Choosing operators to bound an observable: 5 electrons in 6 orbitals of the carbon dioxide anion with its O1–C and C–O3 bonds stretched to 1.70 Å

The carbon dioxide anion (CO₂⁻, SMILES O=[C][O-], with its heavy atoms numbered from the left), with its O1–C and C–O3 bonds stretched from 1.25 to 1.70 Å. We keep 5 electrons in 6 delocalized ROHF/6-31G* orbitals of the doublet, named by their main parts, and freeze the other 18. Filled in the mean field: 1 = σ(O1–C–O3), 2 = σ′(O1–C–O3). Half filled: 3 = σ*(O1–C–O3). Empty: 4 = p(C), 5 = σ*(O1–C) − σ*(C–O3), 6 = σ*(O1–C) + σ*(C–O3).

Let a_p and b_p remove an up and a down electron from orbital p, and E_pq = a_p†a_q + b_p†b_q. Then H = Σ h_pq E_pq + ½ Σ (pq|rs) (E_pq E_rs − δ_qr E_ps) is defined by these rounded integrals, with h_pq = h_qp and (pq|rs) = (qp|rs) = (rs|pq). Any others are set to zero. That can drop small repulsion integrals, apart from their mean field, which we add to h. With that and the rounding, this H is only a model of the active space. Energies are in millihartree.
h11 = −2360, h22 = −2036, h33 = −1834, h44 = −1911, h55 = −1564, h66 = −1543, h13 = 98, h15 = 223, h26 = 277, h35 = 167
(11|11) = 522, (11|22) = 470, (11|33) = 466, (11|44) = 507, (11|55) = 455, (11|66) = 482, (22|22) = 481, (22|33) = 418, (22|44) = 434, (22|55) = 458, (22|66) = 481, (33|33) = 494, (33|44) = 461, (33|55) = 403, (33|66) = 447, (44|44) = 546, (44|55) = 430, (44|66) = 461, (55|55) = 500, (55|66) = 467, (66|66) = 508
(12|12) = 128, (13|13) = 82, (14|14) = 79, (15|15) = 80, (16|16) = 60, (23|23) = 47, (24|24) = 13, (25|25) = 93, (26|26) = 126, (34|34) = 29, (35|35) = 52, (36|36) = 59, (45|45) = 29, (46|46) = 19, (56|56) = 128
(11|13) = −19, (11|15) = −77, (11|26) = −94, (11|35) = −54, (22|13) = 18, (22|15) = −20, (22|26) = −26, (22|35) = −4, (33|13) = −66, (33|15) = −32, (33|26) = −72, (33|35) = −47, (44|13) = −41, (44|15) = −82, (44|26) = −100, (44|35) = −55, (55|13) = 49, (55|15) = −33, (55|26) = 8, (55|35) = −8, (66|13) = −4, (66|15) = −24, (66|26) = −41, (66|35) = −10
(12|16) = −22, (12|23) = 49, (12|25) = 63, (12|36) = 65, (12|56) = 105, (13|26) = 55, (13|35) = 24, (14|34) = −28, (14|45) = −38, (15|26) = 74, (15|35) = 54, (16|23) = 26, (16|25) = 43, (16|36) = 4, (16|56) = 21, (23|25) = 51, (23|36) = 26, (23|56) = 67, (24|46) = −12, (25|36) = 59, (25|56) = 91, (26|35) = 65, (34|45) = 4, (36|56) = 65

E₀ is the lowest energy of this finite-basis H for 5 electrons with total spin 1/2. ⟨H⟩ is linear in the moments γ_pq = ⟨E_pq⟩ and Γ(pq|rs) = ⟨E_pq E_rs⟩ − δ_qr γ_ps, the spin-free one- and two-electron reduced density matrices (RDMs). As H is real, we can take the state to be real, with γ_pq = γ_qp and Γ(pq|rs) = Γ(rs|pq) = Γ(qp|sr). Minimizing ⟨H⟩ over all values of the moments that meet a chosen set of necessary conditions is a semidefinite program, and gives a lower bound (the variational 2-RDM method, or bootstrap).

Our operators are the excitations E_pq, the triplet excitations M_pq = √6 b_p†a_q, the singlet pairs S_pq = b_q a_p + b_p a_q, the triplet pairs T_pq = √6 a_q a_p, the hole pairs S† and T†, and c_p = √2 a_p and c†. The square roots only clear fractions. Averaging a state over all directions of its spin leaves γ and Γ unchanged, so we always do so, for trial states too. Then γ and Γ determine the averages of our operators' products. Normal ordering gives
⟨E_pq†E_rs⟩ = δ_pr γ_qs + Γ(qp|rs)
⟨M_pq†M_rs⟩ = 3δ_pr γ_qs − Γ(qp|rs) − 2Γ(qs|rp)
⟨S_pq†S_rs⟩ = Γ(pr|qs) + Γ(ps|qr)
For holes, add 2δ_pq w_rs + 2δ_rs w_pq − δ_ps w_rq − δ_rq w_ps to each Γ(pq|rs), where w = δ − γ.

The N-representability conditions that we impose are:
- Sum rules, two for the number of electrons and one for the total spin: Σ γ_pp = 5, Σ_r Γ(pq|rr) = 4γ_pq and Σ Γ(pq|qp) = −4.
- Box bounds: 0 ≤ γ_pp ≤ 2, 0 ≤ Γ(pp|qq) ≤ 4, and any other γ is within ±1 and Γ within ±2.
- ⟨A†A⟩ ≥ 0 for each single operator A above.
- The square O†O has ⟨O†O⟩ ≥ 0 for every real combination O of the operators in a chosen basis, so that their moment matrix ⟨A†B⟩ is positive semidefinite. It has a block for each type of operator, and the constant 1 counts as type E. Complete blocks give the P (S, T), Q (S†, T†) and G (E, M) conditions.

This H is small enough to diagonalize, so we do that first. To make a trial state, we take the main kets of the exact lowest state, and optimize and round their amplitudes. This trial state, which we don't normalize, gives an upper bound. In its kets, pq creates the singlet pair a_p†b_q† + a_q†b_p†, pp creates a_p†b_p†, and a lone p creates a_p†.
ψ = 50|11 22 3⟩ − 5|11 55 3⟩ − 5|11 66 3⟩ + 4|11 33 5⟩ + 4|11 56 2⟩ − 3|22 44 3⟩ + 3|22 55 1⟩ − 3|22 55 3⟩ + 2|11 22 5⟩ − 2|11 23 6⟩ + 2|12 56 3⟩ − 2|22 44 1⟩ − 2|22 66 3⟩ − |11 66 5⟩ − |12 33 6⟩ − |13 22 5⟩ − |15 26 3⟩ + |26 33 1⟩
Its energy is U ≈ −6427.918, and its correlation energy, counted from its first ket, is 68. The orbitals hold 1.97, 1.92, 0.99, 0.01, 0.06 and 0.05 electrons. By the gap we mean U minus the lower bound, and by a gain or loss a rise or fall of the lower bound. We also solve with complete blocks beforehand, and use that bound and E₀ to judge our progress and decide when to stop.

We want to bound X = γ66 in the lowest state with this number and spin. It is the number of electrons in orbital 6, and is 0.050 in ψ. That lowest state has ⟨H⟩ ≤ U, so we add that to the conditions, and find the least and the greatest X that they allow. We start from 73 operators, add 20 by a greedy search for the energy's bound, and drop 49 that add little to it. That gives this basis:
Block E: all but E24, E32, E34, E36, E42, E43, E45, E46, E52, E54, E55, E64 and E65
Block M: M11, M13, M15, M22, M26, M35, M44, M55, M62, M66
Block S: S11, S13, S15, S22, S26, S33, S35, S44, S55, S66

We first find the interval that complete blocks allow, so that we can stop if ours gets nearly as narrow. At each step we look for single operators or groups of up to three that would rule out the solution at either end, and shortlist them by cheap estimates that use ψ. We try each candidate by solving for both ends again, and keep the one that narrows the interval most per operator. Those that we show or work through are picked afterwards: the winner, the best for each end and for the energy, and a sample that favours the better ones. We give each with the lowest eigenvalue that its block would have at each end's solution, and with what it would gain for the energy's own lower bound. The ends are rounded outwards, and their rises and falls follow from the rounded ends. Choices are made before rounding, and ties or very near ties are broken arbitrarily. Gains, losses and computed bounds follow from the rounded gaps, so a very small gain or loss shows as zero. Moments, matrix entries, weights and other diagnostics are each rounded from unrounded values, so they can disagree in the last digits, or show as zero when small. Numbers are computed in floating point unless they are called proved. Proved bounds are also rounded outwards, and the proof rounds U up. By the minimizer we mean the optimal moments, taken near their analytic centre if they aren't unique.

Step 1. Now 0.000 ≤ X ≤ 0.808, and the gap is 152.2. We try 20 candidates, and show 10.
The solution with the greatest X has Γ(36|65) = −0.86 (0.00 in ψ; coefficient 130 in ⟨H⟩, counting every term with this moment), Γ(25|56) = −0.59 (−0.01 in ψ; coefficient 182 in ⟨H⟩), γ33 = 0.35 (0.99 in ψ), γ35 = 0.24, γ55 = 0.49, Γ(25|36) = −0.14, Γ(25|52) = −0.13, Γ(36|63) = −0.23 and Γ(56|65) = −0.29. For O = E65 + 0.9 E63 + 0.7 E25,
⟨O†O⟩ = [γ55 + Γ(56|65)] + 0.81[γ33 + Γ(36|63)] + 0.49[γ55 + Γ(25|52)] + 1.8[γ35 + Γ(36|65)] + 1.4Γ(25|56) + 1.26Γ(25|36) = 0.20 + 0.10 + 0.18 − 1.12 − 0.83 − 0.18 = −1.65, against 0.88 in ψ.
add | eigenvalue at the least X | at the greatest | rise of the least X | fall of the greatest | gain for the energy
E32, E36, E52 | −0.65 | −0.70 | 0.000 | 0.274 | 76.4
E36 | 0 | −0.53 | 0.000 | 0.130 | 25.5
E45 | −0.027 | −0.0038 | 0.000 | 0.001 | 0.3
E54 | −0.076 | −0.021 | 0.000 | 0.000 | 0.2
E65 | −0.027 | −0.92 | 0.000 | 0.229 | 12.9
M53 | −0.38 | −0.83 | 0.000 | 0.041 | 4.7
S25, S36, S56 | 0 | −0.61 | 0.000 | 0.113 | 6.6
S15†, S26† | 0.11 | −0.28 | 0.000 | 0.038 | 0.0
S22†, S33†, S35† | −0.72 | −0.092 | 0.000 | 0.000 | 12.6
T36, T56 | 0 | −0.74 | 0.000 | 0.029 | 2.1
We keep E65.

Step 2. Now 0.000 ≤ X ≤ 0.579, and the gap is 139.3. We try 18 candidates, and show 8.
The solution with the greatest X has Γ(25|63) = −0.34 (0.01 in ψ; coefficient 118 in ⟨H⟩), Γ(16|63) = 0.30 (0.00 in ψ; coefficient 8 in ⟨H⟩), Γ(16|61) = −0.52 (−0.05 in ψ; coefficient 60 in ⟨H⟩), γ55 = 0.27, γ66 = 0.58, Γ(16|52) = 0.04, Γ(25|52) = −0.14 and Γ(36|63) = −0.23. For O = E16 − E36 − 0.9 E25,
⟨O†O⟩ = [γ66 + Γ(16|61)] + [γ66 + Γ(36|63)] + 0.81[γ55 + Γ(25|52)] − 2Γ(16|63) − 1.8Γ(16|52) + 1.8Γ(25|63) = 0.06 + 0.35 + 0.11 − 0.60 − 0.07 − 0.61 = −0.76, against 0.066 in ψ.
add | at the least | at the greatest | rise | fall | energy
E32, E52 | −0.56 | −0.49 | 0.000 | 0.117 | 44.2
E36 | 0 | −0.41 | 0.000 | 0.076 | 17.4
E45 | −0.017 | −0.012 | 0.000 | 0.003 | 0.3
E52 | −0.20 | −0.21 | 0.000 | 0.060 | 17.3
M51 | −0.26 | −0.28 | 0.000 | 0.015 | 6.7
M53 | −0.34 | −0.42 | 0.000 | 0.016 | 4.6
S11†, S22†, S33† | −0.70 | −0.040 | 0.000 | 0.000 | 7.7
S12†, S36†, S56† | −0.066 | −0.55 | 0.000 | 0.042 | 9.2
We keep E36.

Step 3. Now 0.000 ≤ X ≤ 0.503, and the gap is 121.9. We try 16 candidates, and show 8.
The solution with the greatest X has γ35 = 0.33 (0.05 in ψ; coefficient 334 in ⟨H⟩) and γ33 = 0.63 (0.99 in ψ). For A = M13, B = M15 and C = M31,
⟨A†A⟩ = 3γ33 − 2Γ(11|33) − Γ(13|31) = 0.23
⟨A†B⟩ = 3γ35 − 2Γ(11|35) − Γ(13|51) = 0.23, ⟨B†B⟩ = 3γ55 − 2Γ(11|55) − Γ(15|51) = 0.27
⟨A†C⟩ = −3Γ(13|13) = 0.69, ⟨B†C⟩ = −3Γ(13|15) = −0.37, ⟨C†C⟩ = 3γ11 − 2Γ(11|33) − Γ(13|31) = 3.98
So O = A − 0.8B − 0.2C has ⟨O†O⟩ = −0.20, against 0.19 in ψ.
add | at the least | at the greatest | rise | fall | energy
E32 | −0.44 | −0.31 | 0.000 | 0.068 | 29.6
E32, E52 | −0.61 | −0.49 | 0.000 | 0.168 | 55.1
E52 | −0.27 | −0.20 | 0.000 | 0.087 | 24.9
E54 | −0.082 | −0.026 | 0.000 | 0.002 | 1.4
M31 | −0.27 | −0.27 | 0.000 | 0.015 | 3.9
M53 | −0.34 | −0.20 | 0.000 | 0.009 | 7.3
S12, S23, S56 | −0.26 | −0.44 | 0.000 | 0.057 | 26.1
S23, S36, S56 | −0.20 | −0.37 | 0.000 | 0.039 | 15.3
We keep E52.

Step 4. Now 0.000 ≤ X ≤ 0.416, and the gap is 97.0. We try 16 candidates, and show 9.
The solution with the greatest X has γ35 = 0.25 (0.05 in ψ; coefficient 334 in ⟨H⟩) and γ33 = 0.72 (0.99 in ψ). For A = M15, B = M13 and C = M31,
⟨A†A⟩ = 3γ55 − 2Γ(11|55) − Γ(15|51) = 0.17
⟨A†B⟩ = 3γ35 − 2Γ(11|35) − Γ(13|51) = 0.19, ⟨B†B⟩ = 3γ33 − 2Γ(11|33) − Γ(13|31) = 0.24
⟨A†C⟩ = −3Γ(13|15) = −0.37, ⟨B†C⟩ = −3Γ(13|13) = 0.48, ⟨C†C⟩ = 3γ11 − 2Γ(11|33) − Γ(13|31) = 3.79
So O = A − 0.9B + 0.2C has ⟨O†O⟩ = −0.15, against 0.19 in ψ.
add | at the least | at the greatest | rise | fall | energy
E32 | −0.53 | −0.29 | 0.000 | 0.081 | 30.2
E45 | −0.027 | −0.013 | 0.000 | 0.003 | 0.9
M31 | −0.39 | −0.17 | 0.000 | 0.007 | 4.5
M33 | −0.30 | −0.17 | 0.000 | 0.007 | 5.3
M51 | −0.10 | −0.15 | 0.000 | 0.006 | 3.8
M53 | −0.071 | −0.14 | 0.000 | 0.006 | 5.3
S23, S36, S56 | −0.11 | −0.29 | 0.000 | 0.033 | 11.2
S23, S56 | 0 | −0.17 | 0.000 | 0.014 | 6.0
S22†, S33† | −0.81 | −0.22 | 0.000 | 0.002 | 9.9
We keep E32, which moves an electron from σ′(O1–C–O3) to σ*(O1–C–O3).

Step 5. Now 0.000 ≤ X ≤ 0.335, and the gap is 66.8. We try 16 candidates, and show 9.
The solution with the least X has Γ(14|45) = 0.068 (0.00 in ψ; coefficient −76 in ⟨H⟩), Γ(14|41) = −0.10 (0.00 in ψ; coefficient 79 in ⟨H⟩), Γ(45|54) = −0.022 (0.000 in ψ; coefficient 29 in ⟨H⟩), Γ(11|44) = 0.22, Γ(15|44) = 0.010 and Γ(44|55) = 0.024. For O = S45 − 0.5 S14,
⟨O†O⟩ = [Γ(44|55) + Γ(45|54)] + 0.25[Γ(11|44) + Γ(14|41)] − [Γ(14|45) + Γ(15|44)] = 0.002 + 0.030 − 0.078 = −0.046, against 0.0004 in ψ.
add | at the least | at the greatest | rise | fall | energy
E34 | −0.052 | −0.080 | 0.000 | 0.013 | 3.3
E43 | −0.013 | −0.016 | 0.000 | 0.003 | 1.0
E45 | −0.0057 | −0.015 | 0.000 | 0.003 | 0.5
M31 | −0.14 | −0.16 | 0.000 | 0.011 | 3.4
M51 | −0.070 | −0.11 | 0.000 | 0.007 | 4.0
M53 | −0.026 | −0.14 | 0.000 | 0.011 | 4.8
S14, S45 | −0.037 | −0.015 | 0.000 | 0.000 | 0.0
S23, S36, S56 | −0.00023 | −0.22 | 0.000 | 0.020 | 5.2
S11†, S22†, S33† | −0.33 | 0.011 | 0.000 | 0.000 | 1.7
We keep E34, which moves an electron from p(C) to σ*(O1–C–O3).

Step 6. Now 0.000 ≤ X ≤ 0.322, and the gap is 63.5. We try 15 candidates, and show 8.
The solution with the greatest X has Γ(26|35) = −0.21 (−0.08 in ψ; coefficient 130 in ⟨H⟩) and Γ(22|33) = 1.33 (1.90 in ψ). For A = S56, B = S23 and C = S12,
⟨A†A⟩ = Γ(55|66) + Γ(56|65) = 0
⟨A†B⟩ = Γ(25|36) + Γ(26|35) = −0.37, ⟨B†B⟩ = Γ(22|33) + Γ(23|32) = 0.64
⟨A†C⟩ = Γ(15|26) + Γ(16|25) = −0.46, ⟨B†C⟩ = Γ(12|23) + Γ(13|22) = −0.15, ⟨C†C⟩ = Γ(11|22) + Γ(12|21) = 1.79
So O = A + 0.4B + 0.3C has ⟨O†O⟩ = −0.34, against 0.14 in ψ.
add | at the least | at the greatest | rise | fall | energy
E45 | −0.0070 | −0.014 | 0.000 | 0.004 | 0.5
M31 | −0.15 | −0.15 | 0.000 | 0.011 | 3.4
M51 | −0.046 | −0.11 | 0.000 | 0.009 | 3.5
M53 | −0.010 | −0.12 | 0.000 | 0.011 | 4.4
S12, S23, S56 | −0.0013 | −0.28 | 0.000 | 0.034 | 12.5
S14, S34, S45 | −0.062 | −0.057 | 0.000 | 0.003 | 0.7
S23, S56 | −0.00055 | −0.17 | 0.000 | 0.014 | 4.8
S11†, S33†, S44† | −0.33 | −0.10 | 0.000 | 0.002 | 3.3
We keep S12, S23 and S56.

Step 7. Now 0.000 ≤ X ≤ 0.288, and the gap is 51.0. We try 18 candidates, and show 6.
The solution with the greatest X has Γ(36|65) = −0.11 (0.00 in ψ; coefficient 130 in ⟨H⟩) and Γ(36|63) = −0.15 (−0.02 in ψ; coefficient 59 in ⟨H⟩). For A = S36, B = S56 and C = S12,
⟨A†A⟩ = Γ(33|66) + Γ(36|63) = 0
⟨A†B⟩ = Γ(35|66) + Γ(36|65) = −0.10, ⟨B†B⟩ = Γ(55|66) + Γ(56|65) = 0.12
⟨A†C⟩ = Γ(13|26) + Γ(16|23) = −0.23, ⟨B†C⟩ = Γ(15|26) + Γ(16|25) = −0.32, ⟨C†C⟩ = Γ(11|22) + Γ(12|21) = 1.79
So O = A + 0.7B + 0.2C has ⟨O†O⟩ = −0.19, against 0.063 in ψ.
add | at the least | at the greatest | rise | fall | energy
E54 | −0.017 | −0.041 | 0.000 | 0.004 | 1.5
M31 | −0.15 | −0.13 | 0.000 | 0.007 | 3.0
S16 | −0.00048 | −0.00054 | 0.000 | 0.000 | 0.2
S36 | −0.0014 | −0.17 | 0.000 | 0.011 | 3.2
S11†, S33† | −0.27 | −0.019 | 0.000 | 0.000 | 0.5
S12†, S36†, S56† | 0.039 | −0.043 | 0.000 | 0.001 | 0.4
We keep S36.

Step 8. Now 0.000 ≤ X ≤ 0.277, and the gap is 47.8. We try 17 candidates, and show 10.
The solution with the greatest X has Γ(14|41) = −0.07 (0.00 in ψ; coefficient 79 in ⟨H⟩) and Γ(14|14) = −0.26 (−0.11 in ψ; coefficient 79 in ⟨H⟩). For A = E14, B = E34, C = E45 and D = E41,
⟨A†A⟩ = γ44 + Γ(14|41) = 0.0430
⟨A†B⟩ = Γ(14|43) = 0.008, ⟨B†B⟩ = γ44 + Γ(34|43) = 0.082
⟨A†C⟩ = Γ(14|54) = 0.023, ⟨B†C⟩ = Γ(34|54) = −0.025, ⟨C†C⟩ = γ55 + Γ(45|54) = 0.09
⟨A†D⟩ = Γ(14|14) = −0.261, ⟨B†D⟩ = Γ(14|34) = 0.102, ⟨C†D⟩ = γ15 + Γ(14|45) = 0.018, ⟨D†D⟩ = γ11 + Γ(14|41) = 1.86
So O = A − 0.4B − 0.3C + 0.16D has ⟨O†O⟩ = −0.013, against 0.025 in ψ.
add | at the least | at the greatest | rise | fall | energy
E43 | −0.0074 | −0.0079 | 0.000 | 0.003 | 0.6
E45 | −0.0076 | −0.010 | 0.000 | 0.004 | 0.6
M31 | −0.15 | −0.14 | 0.000 | 0.009 | 2.5
M33 | −0.0095 | −0.052 | 0.000 | 0.003 | 0.3
S16 | −0.00015 | −0.020 | 0.000 | 0.003 | 0.3
S25 | −0.000056 | −0.035 | 0.000 | 0.005 | 1.1
S34, S45 | −0.051 | −0.054 | 0.000 | 0.003 | 1.3
S11†, S26†, S33† | −0.27 | −0.13 | 0.000 | 0.004 | 1.2
S11†, S33† | −0.27 | −0.078 | 0.000 | 0.001 | 1.1
S11†, S33†, S66† | −0.27 | −0.14 | 0.000 | 0.004 | 1.4
We keep M31, which moves an electron from σ(O1–C–O3) to σ*(O1–C–O3) and flips its spin.

Step 9. Now 0.000 ≤ X ≤ 0.268, and the gap is 45.3. We try 16 candidates, and show 8.
The solution with the greatest X has γ35 = 0.14 (0.05 in ψ; coefficient 334 in ⟨H⟩) and γ33 = 0.83 (0.99 in ψ). For A = M13, B = M15, C = M31 and D = M51,
⟨A†A⟩ = 3γ33 − 2Γ(11|33) − Γ(13|31) = 0.115
⟨A†B⟩ = 3γ35 − 2Γ(11|35) − Γ(13|51) = 0.0410, ⟨B†B⟩ = 3γ55 − 2Γ(11|55) − Γ(15|51) = 0.158
⟨A†C⟩ = −3Γ(13|13) = 0.387, ⟨B†C⟩ = −3Γ(13|15) = −0.244, ⟨C†C⟩ = 3γ11 − 2Γ(11|33) − Γ(13|31) = 3.42
⟨A†D⟩ = −3Γ(13|15) = −0.244, ⟨B†D⟩ = −3Γ(15|15) = 0.588, ⟨C†D⟩ = −2Γ(11|35) − Γ(13|51) = −0.39, ⟨D†D⟩ = 3γ11 − 2Γ(11|55) − Γ(15|51) = 5.65
So O = A − 0.9B − 0.2C + 0.12D has ⟨O†O⟩ = −0.022, against 0.21 in ψ.
add | at the least | at the greatest | rise | fall | energy
M14, M41 | −0.041 | −0.087 | 0.000 | 0.002 | 0.4
M14, M41, M43 | −0.068 | −0.11 | 0.000 | 0.004 | 0.9
M25, M56, M65 | −0.00047 | −0.12 | 0.000 | 0.007 | 2.2
M51 | −0.042 | −0.046 | 0.000 | 0.005 | 1.4
M53 | −0.0072 | −0.042 | 0.000 | 0.002 | 0.6
S14, S45 | −0.030 | −0.013 | 0.000 | 0.001 | 0.3
S16 | −0.00052 | −0.024 | 0.000 | 0.003 | 0.2
S11†, S33†, S44† | −0.15 | −0.077 | 0.001 | 0.002 | 1.2
We keep M51.

Step 10. Now 0.000 ≤ X ≤ 0.263, and the gap is 43.9. We try 15 candidates, and show 7.
The solution with the greatest X has Γ(14|41) = −0.05 (0.00 in ψ; coefficient 79 in ⟨H⟩) and Γ(14|14) = −0.26 (−0.11 in ψ; coefficient 79 in ⟨H⟩). For A = E14, B = E41 and C = E43,
⟨A†A⟩ = γ44 + Γ(14|41) = 0.0413
⟨A†B⟩ = Γ(14|14) = −0.264, ⟨B†B⟩ = γ11 + Γ(14|41) = 1.88
⟨A†C⟩ = Γ(14|34) = 0.101, ⟨B†C⟩ = γ13 + Γ(14|43) = −0.08, ⟨C†C⟩ = γ33 + Γ(34|43) = 0.79
So O = A + 0.13B − 0.1C has ⟨O†O⟩ = −0.0058, against 0.015 in ψ.
add | at the least | at the greatest | rise | fall | energy
E43 | −0.0082 | −0.0080 | 0.000 | 0.003 | 0.6
E54 | −0.0073 | −0.012 | 0.000 | 0.002 | 0.3
S25 | −0.000085 | −0.031 | 0.000 | 0.004 | 0.7
M53 | −0.017 | −0.040 | 0.001 | 0.003 | 1.1
S11†, S22†, S33† | −0.28 | −0.022 | 0.001 | 0.000 | 0.5
S11†, S33†, S66† | −0.12 | −0.11 | 0.000 | 0.004 | 0.5
S22†, S33†, S55† | −0.18 | 0.23 | 0.000 | 0.000 | 0.0
We keep S25.

Step 11. Now 0.000 ≤ X ≤ 0.259, and the gap is 43.2. We try 14 candidates, and show 7.
The solution with the greatest X has Γ(16|16) = −0.284 (−0.07 in ψ; coefficient 60 in ⟨H⟩), Γ(13|13) = −0.140 (0.00 in ψ; coefficient 82 in ⟨H⟩), Γ(11|11) = 1.902 (1.95 in ψ), γ11 = 1.926, γ33 = 0.84, γ66 = 0.26, Γ(33|33) = 0.02, Γ(36|36) = 0.03 and Γ(66|66) = 0.12. For O = S11† + 0.3 S33† + 0.2 S66†,
⟨O†O⟩ = [4 − 4γ11 + 2Γ(11|11)] + 0.09[4 − 4γ33 + 2Γ(33|33)] + 0.04[4 − 4γ66 + 2Γ(66|66)] + 1.2Γ(13|13) + 0.8Γ(16|16) + 0.24Γ(36|36) = 0.100 + 0.061 + 0.128 − 0.168 − 0.227 + 0.007 = −0.099, against 0.13 in ψ.
add | at the least | at the greatest | rise | fall | energy
E43 | −0.0080 | −0.0086 | 0.000 | 0.003 | 0.7
M53 | −0.017 | −0.047 | 0.001 | 0.003 | 1.0
S16 | −0.00058 | −0.019 | 0.000 | 0.003 | 0.2
S24, S46 | 0 | −0.049 | 0.000 | 0.002 | 0.0
S11†, S33†, S66† | −0.12 | −0.092 | 0.001 | 0.003 | 0.5
S13†, S22†, S26† | 0.025 | −0.071 | 0.000 | 0.005 | 0.0
S22†, S33†, S55† | −0.18 | 0.21 | 0.000 | 0.000 | 0.1
We keep M53.

Step 12. Now 0.001 ≤ X ≤ 0.256, and the gap is 42.2. We try 13 candidates, and show 6.
The solution with the greatest X has Γ(36|63) = −0.12 (−0.02 in ψ; coefficient 59 in ⟨H⟩). For A = S36, B = S16 and C = S12,
⟨A†A⟩ = Γ(33|66) + Γ(36|63) = 0.015
⟨A†B⟩ = Γ(13|66) + Γ(16|63) = −0.067, ⟨B†B⟩ = Γ(11|66) + Γ(16|61) = 0.25
⟨A†C⟩ = Γ(13|26) + Γ(16|23) = −0.148, ⟨B†C⟩ = Γ(11|26) + Γ(12|61) = 0.05, ⟨C†C⟩ = Γ(11|22) + Γ(12|21) = 1.82
So O = A + 0.2B + 0.1C has ⟨O†O⟩ = −0.011, against 0.028 in ψ.
add | at the least | at the greatest | rise | fall | energy
E43 | −0.0090 | −0.0085 | 0.000 | 0.003 | 0.7
E54 | −0.0061 | −0.0070 | 0.000 | 0.001 | 0.1
M16, M52, M61 | −0.0018 | −0.12 | 0.000 | 0.003 | 0.0
S16 | −0.00084 | −0.018 | 0.000 | 0.004 | 0.1
S11†, S33†, S66† | −0.12 | −0.10 | 0.000 | 0.004 | 0.4
S22†, S33†, S55† | −0.19 | 0.20 | 0.000 | 0.000 | 0.0
We keep S16.

Step 13. Now 0.001 ≤ X ≤ 0.252, and the gap is 42.1. We try 12 candidates, and show 8.
The solution with the greatest X has Γ(14|14) = −0.27 (−0.11 in ψ; coefficient 79 in ⟨H⟩) and Γ(14|41) = −0.04 (0.00 in ψ; coefficient 79 in ⟨H⟩). For A = E14, B = E41 and C = E43,
⟨A†A⟩ = γ44 + Γ(14|41) = 0.0442
⟨A†B⟩ = Γ(14|14) = −0.272, ⟨B†B⟩ = γ11 + Γ(14|41) = 1.88
⟨A†C⟩ = Γ(14|34) = 0.106, ⟨B†C⟩ = γ13 + Γ(14|43) = −0.08, ⟨C†C⟩ = γ33 + Γ(34|43) = 0.82
So O = A + 0.14B − 0.1C has ⟨O†O⟩ = −0.0059, against 0.018 in ψ.
add | at the least | at the greatest | rise | fall | energy
E43 | −0.0089 | −0.0087 | 0.000 | 0.002 | 0.7
E54 | −0.0058 | −0.0071 | 0.000 | 0.000 | 0.1
M33 | −0.011 | −0.028 | 0.000 | 0.001 | 0.4
S24, S46 | 0 | −0.041 | 0.000 | 0.001 | 0.0
S11†, S33†, S66† | −0.12 | −0.10 | 0.000 | 0.003 | 0.5
S13†, S26† | 0.025 | −0.049 | 0.000 | 0.002 | 0.0
S22†, S33† | −0.16 | 0.27 | 0.000 | 0.000 | 0.0
S22†, S33†, S55† | −0.19 | 0.21 | 0.000 | 0.000 | 0.0
We keep E43, which moves an electron from σ*(O1–C–O3) to p(C).

Step 14. Now 0.001 ≤ X ≤ 0.250, and the gap is 41.4. We try 11 candidates, and show 7.
The solution with the greatest X has γ66 = 0.25 (0.05 in ψ) and Γ(11|33) = 1.61 (1.95 in ψ). For A = S26†, B = S13† and C = S22†,
⟨A†A⟩ = 2 − γ22 − γ66 + Γ(22|66) + Γ(26|62) = 0
⟨A†B⟩ = Γ(12|36) + Γ(16|32) = −0.07, ⟨B†B⟩ = 2 − γ11 − γ33 + Γ(11|33) + Γ(13|31) = 0.05
⟨A†C⟩ = −2γ26 + 2Γ(22|26) = 0.08, ⟨B†C⟩ = 2Γ(12|32) = 0.05, ⟨C†C⟩ = 4 − 4γ22 + 2Γ(22|22) = 0.34
So O = A + 0.7B − 0.3C has ⟨O†O⟩ = −0.11, against 0.051 in ψ.
add | at the least | at the greatest | rise | fall | energy
E45 | −0.0042 | −0.0024 | 0.000 | 0.001 | 0.2
E54 | −0.011 | −0.010 | 0.000 | 0.001 | 0.2
S13†, S22†, S26† | 0.025 | −0.073 | 0.000 | 0.006 | 0.0
M33 | −0.011 | −0.027 | 0.000 | 0.002 | 0.4
S11†, S22†, S33† | −0.29 | −0.020 | 0.000 | 0.000 | 0.5
S11†, S33† | −0.13 | −0.015 | 0.000 | 0.000 | 0.3
S13†, S26† | 0.026 | −0.051 | 0.000 | 0.003 | 0.0
We keep S13†, S22† and S26†.

We have added 18 operators. We stop here to keep the program small. A greedy search for the energy's bound, in which we allow larger groups, would have added E32, E34, E36, E52, E65, M31, M51, M53, S12, S23, S36, S56, S11†, S13†, S33†, S35†, S44† and S66† instead.
basis | least X | greatest X | energy's gap
chosen for X | 0.001 | 0.244 | 41.4
chosen for the energy | 0.002 | 0.244 | 38.2
complete | 0.007 | 0.185 | 25.27

For a proof, we bound H + fX from below with our basis, where 1/|f| is about the multiplier of the energy condition at each end. The certificates, rounded to rational numbers and verified in exact arithmetic, prove that in every state with this number and spin:
⟨H⟩ + 5200X ≥ −6421.5, so ⟨H⟩ ≤ −6427.9 gives X ≥ 0.001.
⟨H⟩ − 310X ≥ −6503.5, so ⟨H⟩ ≤ −6427.9 gives X ≤ 0.244.
So we have proved 0.001 ≤ X ≤ 0.244 in the lowest state of this H with this number and spin. The exact state from our earlier diagonalization has X ≈ 0.050.